Supersymmetric fermions on a graph of seven sites and ten bonds

Spinless fermions may not occupy both ends of a bond, and the bonds are 1–2, 2–3, 2–4, 2–5, 3–5, 3–6, 4–6, 4–7, 5–6, 6–7. Pᵢ projects on the states with all neighbours of i empty, and H = Σᵢ λᵢ²Pᵢ + Σ λᵢλⱼ(Pᵢc†ᵢcⱼPⱼ + h.c.), the second sum over bonds. Find the lowest eigenvalue E₀, and the particle numbers N at which it occurs, for
  (a) λ = (1, 1, 1, 1, 1, 1, 1)
  (b) λ = (1, 3, 1, 1, 1, 1, 1)
  (c) λ = (2, 1, 2, 2, 2, 3, 3)
  (d) λ = (1, 1, 1, 1, 2, 2, 2)

(a) Q = Σ λᵢcᵢPᵢ has Q² = 0 and QQ† + Q†Q = H. So H ≥ 0, and Q pairs every state of positive energy with one of the other parity. Counting configurations by N gives Witten's index 1 − 7 + 11 − 4 = 1, so E₀ = 0. With kets listing the occupied sites, created in ascending order, Q|i⟩ = λᵢ|∅⟩ and
  Q|13⟩ = −|1⟩ + |3⟩; Q|14⟩ = −|1⟩ + |4⟩; Q|15⟩ = −|1⟩ + |5⟩; Q|16⟩ = −|1⟩ + |6⟩; Q|17⟩ = −|1⟩ + |7⟩; Q|26⟩ = −|2⟩ + |6⟩; Q|27⟩ = −|2⟩ + |7⟩; Q|34⟩ = −|3⟩ + |4⟩; Q|37⟩ = −|3⟩ + |7⟩; Q|45⟩ = −|4⟩ + |5⟩; Q|57⟩ = −|5⟩ + |7⟩
  Q|134⟩ = |13⟩ − |14⟩ + |34⟩; Q|137⟩ = |13⟩ − |17⟩ + |37⟩; Q|145⟩ = |14⟩ − |15⟩ + |45⟩; Q|157⟩ = |15⟩ − |17⟩ + |57⟩
On N = 1 to 3, Q has the ranks 1, 6, 4, whatever the λ, as rescaling each ket by the product of its λᵢ shows. A sector has as many zero-energy states as configurations, minus the ranks of Q into it and out of it. At N = 2 the number of zero-energy states is 11 − 6 − 4 = 1, namely 3|13⟩ + 2|14⟩ + 3|15⟩ − 15|16⟩ + 7|17⟩ + 15|26⟩ − 15|27⟩ − |34⟩ + 4|37⟩ + |45⟩ + 4|57⟩. On that state Q gives the coefficients −3 − 2 − 3 + 15 − 7 on |1⟩, −15 + 15 on |2⟩, 3 + 1 − 4 on |3⟩, 2 − 1 − 1 on |4⟩, 3 + 1 − 4 on |5⟩, −15 + 15 on |6⟩, 7 − 15 + 4 + 4 on |7⟩, and Q† gives 3 − 2 − 1 on |134⟩, 3 − 7 + 4 on |137⟩, 2 − 3 + 1 on |145⟩, 3 − 7 + 4 on |157⟩. All these sums vanish. So E₀ = 0, and it occurs only at N = 2.

(b) Now
  Q|13⟩ = −|1⟩ + |3⟩; Q|14⟩ = −|1⟩ + |4⟩; Q|15⟩ = −|1⟩ + |5⟩; Q|16⟩ = −|1⟩ + |6⟩; Q|17⟩ = −|1⟩ + |7⟩; Q|26⟩ = −|2⟩ + 3|6⟩; Q|27⟩ = −|2⟩ + 3|7⟩; Q|34⟩ = −|3⟩ + |4⟩; Q|37⟩ = −|3⟩ + |7⟩; Q|45⟩ = −|4⟩ + |5⟩; Q|57⟩ = −|5⟩ + |7⟩
  Q|134⟩ = |13⟩ − |14⟩ + |34⟩; Q|137⟩ = |13⟩ − |17⟩ + |37⟩; Q|145⟩ = |14⟩ − |15⟩ + |45⟩; Q|157⟩ = |15⟩ − |17⟩ + |57⟩
On N = 1 to 3, Q has the ranks 1, 6, 4. At N = 2 the number of zero-energy states is 11 − 6 − 4 = 1, namely 3|13⟩ + 2|14⟩ + 3|15⟩ − 15|16⟩ + 7|17⟩ + 5|26⟩ − 5|27⟩ − |34⟩ + 4|37⟩ + |45⟩ + 4|57⟩. On that state Q gives the coefficients −3 − 2 − 3 + 15 − 7 on |1⟩, −5 + 5 on |2⟩, 3 + 1 − 4 on |3⟩, 2 − 1 − 1 on |4⟩, 3 + 1 − 4 on |5⟩, −15 + 15 on |6⟩, 7 − 15 + 4 + 4 on |7⟩, and Q† gives 3 − 2 − 1 on |134⟩, 3 − 7 + 4 on |137⟩, 2 − 3 + 1 on |145⟩, 3 − 7 + 4 on |157⟩. All these sums vanish. So E₀ = 0, and it occurs only at N = 2.

(c) Now
  Q|13⟩ = −2|1⟩ + 2|3⟩; Q|14⟩ = −2|1⟩ + 2|4⟩; Q|15⟩ = −2|1⟩ + 2|5⟩; Q|16⟩ = −3|1⟩ + 2|6⟩; Q|17⟩ = −3|1⟩ + 2|7⟩; Q|26⟩ = −3|2⟩ + |6⟩; Q|27⟩ = −3|2⟩ + |7⟩; Q|34⟩ = −2|3⟩ + 2|4⟩; Q|37⟩ = −3|3⟩ + 2|7⟩; Q|45⟩ = −2|4⟩ + 2|5⟩; Q|57⟩ = −3|5⟩ + 2|7⟩
  Q|134⟩ = 2|13⟩ − 2|14⟩ + 2|34⟩; Q|137⟩ = 3|13⟩ − 2|17⟩ + 2|37⟩; Q|145⟩ = 2|14⟩ − 2|15⟩ + 2|45⟩; Q|157⟩ = 3|15⟩ − 2|17⟩ + 2|57⟩
On N = 1 to 3, Q has the ranks 1, 6, 4. At N = 2 the number of zero-energy states is 11 − 6 − 4 = 1, namely 18|13⟩ + 12|14⟩ + 18|15⟩ − 75|16⟩ + 43|17⟩ + 150|26⟩ − 150|27⟩ − 6|34⟩ + 16|37⟩ + 6|45⟩ + 16|57⟩. On that state Q gives the coefficients −36 − 24 − 36 + 225 − 129 on |1⟩, −450 + 450 on |2⟩, 36 + 12 − 48 on |3⟩, 24 − 12 − 12 on |4⟩, 36 + 12 − 48 on |5⟩, −150 + 150 on |6⟩, 86 − 150 + 32 + 32 on |7⟩, and Q† gives 36 − 24 − 12 on |134⟩, 54 − 86 + 32 on |137⟩, 24 − 36 + 12 on |145⟩, 54 − 86 + 32 on |157⟩. All these sums vanish. So E₀ = 0, and it occurs only at N = 2.

(d) Now
  Q|13⟩ = −|1⟩ + |3⟩; Q|14⟩ = −|1⟩ + |4⟩; Q|15⟩ = −2|1⟩ + |5⟩; Q|16⟩ = −2|1⟩ + |6⟩; Q|17⟩ = −2|1⟩ + |7⟩; Q|26⟩ = −2|2⟩ + |6⟩; Q|27⟩ = −2|2⟩ + |7⟩; Q|34⟩ = −|3⟩ + |4⟩; Q|37⟩ = −2|3⟩ + |7⟩; Q|45⟩ = −2|4⟩ + |5⟩; Q|57⟩ = −2|5⟩ + 2|7⟩
  Q|134⟩ = |13⟩ − |14⟩ + |34⟩; Q|137⟩ = 2|13⟩ − |17⟩ + |37⟩; Q|145⟩ = 2|14⟩ − |15⟩ + |45⟩; Q|157⟩ = 2|15⟩ − 2|17⟩ + |57⟩
On N = 1 to 3, Q has the ranks 1, 6, 4. At N = 2 the number of zero-energy states is 11 − 6 − 4 = 1, namely 12|13⟩ + 10|14⟩ + 24|15⟩ − 66|16⟩ + 31|17⟩ + 66|26⟩ − 66|27⟩ − 2|34⟩ + 7|37⟩ + 4|45⟩ + 14|57⟩. On that state Q gives the coefficients −12 − 10 − 48 + 132 − 62 on |1⟩, −132 + 132 on |2⟩, 12 + 2 − 14 on |3⟩, 10 − 2 − 8 on |4⟩, 24 + 4 − 28 on |5⟩, −66 + 66 on |6⟩, 31 − 66 + 7 + 28 on |7⟩, and Q† gives 12 − 10 − 2 on |134⟩, 24 − 31 + 7 on |137⟩, 20 − 24 + 4 on |145⟩, 48 − 62 + 14 on |157⟩. All these sums vanish. So E₀ = 0, and it occurs only at N = 2.